Three electrons in a triple well, in one dimension

Three electrons (ħ = m = 1) move in the continuum on the whole line, in the potential v(x) = −5.5 exp(−(x + 3)²/0.5625) − 6 exp(−x²/0.5625) − 5 exp(−(x − 3)²/0.5625). They have the softened Coulomb repulsion w(r) = 1/√(r² + 0.0625). E is the lowest doublet, and E′ the lowest quartet.

Bounds, including those on v and orbital energies, are rounded outwards (lower ones down, upper ones up). Gaps come from the printed numbers.

Cutting the line at ±7 with Neumann conditions can only lower E, and v ≥ −0.001 outside. With one, two or three electrons out there, their repulsion dropped and the rest bounded as below, the energy is at least −7.308 − 0.001 = −7.309, −4.027 − 2 × 0.001 = −4.029 or −3 × 0.001 = −0.003. So a lower bound for |x| < 7 holds on the whole line, up to −7.309.

Inside the cuts, orbitals 1 to 6 have energies of at least −4.027, −3.625, −3.228, −1.000, −0.670, −0.450. Dropping w gives E ≥ −2 × 4.027 − 3.625 = −11.679.

A preliminary trial state gives E ≤ −10.02. Bazley's inequality w ≥ P[P(w + c)⁻¹P]⁻¹P − c holds for any projection P and shift c > 0. If P keeps the orbital products with energy under the cutoff −10.02 + 3c, all others stay at or above −10.02, and a finite matrix gives the bound. Projected singly, the pairs in the orbitals (1,1,2), even or odd under exchange, would trade means for harmonic means:
pair | number | ⟨w⟩ | 1/⟨1/(w + 0.5)⟩ − 0.5
(1,1) even | 1 | 2.355 | 1.966
(1,2) odd | 1.5 | 0.348 − 0.002 ≈ 0.346 | 0.340
(1,2) even | 0.5 | 0.348 + 0.002 ≈ 0.350 | 0.341
First order is about −11.679 + 2.355 + 1.5 × 0.346 + 0.5 × 0.350 ≈ −8.630. The cutoff −8.52 keeps twelve doublets and gives −10.031. The best trial state's main configurations in the first eight orbitals have these uncertified weights.
orbitals | energy | in that matrix's lowest state | in the best trial state
(1,2,3) | −4.027 − 3.625 − 3.228 = −10.880 | 0.9972 | 0.9966
(1,1,3) | −2 × 4.027 − 3.228 = −11.282 | 0.0014 | 0.0010
(1,1,2) | −2 × 4.027 − 3.625 = −11.679 | 0.0006 | 0.0009
(2,2,3) | −2 × 3.625 − 3.228 = −10.478 | 0.0005 | 0.0003
(1,2,6) | −4.027 − 3.625 − 0.450 = −8.102 | left out | 0.0003
(1,3,5) | −4.027 − 3.228 − 0.670 = −7.925 | left out | 0.0003
all others | – | 0.0003 | 0.0006

Rayleigh–Ritz with walls at ±7 gives upper bounds, and gaps are relative to w's effect, 1.66.
c | cutoff | Neumann states | lower | upper | gap | time
0.5 | −8.52 | 12 | −10.031 | −10.018 | 0.78% | 0.10 s
1 | −7.02 | 50 | −10.02213 | −10.02122 | 0.055% | 0.12 s
2 | −4.02 | 166 | −10.021594 | −10.021517 | 0.0046% | 0.18 s
3 | −1.02 | 446 | −10.021557 | −10.021541 | 0.00096% | 0.28 s
So −10.021557 ≤ E ≤ −10.021541. Removing electrons in turn (the least spin is lowest, by Lieb–Mattis) leaves two electrons in [−7.30735, −7.30734], costing 2.714191 to 2.714217, then one electron in [−4.02678, −4.02677], costing 3.28056 to 3.28058.

The same method encloses the other state.
state | bound without w (inside the cuts) | main orbitals and weight | lower | upper | minus E
lowest quartet | −10.880 | (1,2,3), over 99% | −10.021230 | −10.021215 | [0.000311, 0.000342]

Other repulsions give:
w | E | E′ − E
0.1/√(r² + 0.0625) | [−11.3756, −11.3740] | [0.58168, 0.58329]
0.25/√(r² + 0.0625) | [−10.9304, −10.9226] | [0.25917, 0.26698]
0.5/√(r² + 0.0625) | [−10.45026, −10.45017] | [0.00121, 0.00132]
1.5/√(r² + 0.0625) | [−9.59523, −9.59521] | [0.00015, 0.00019]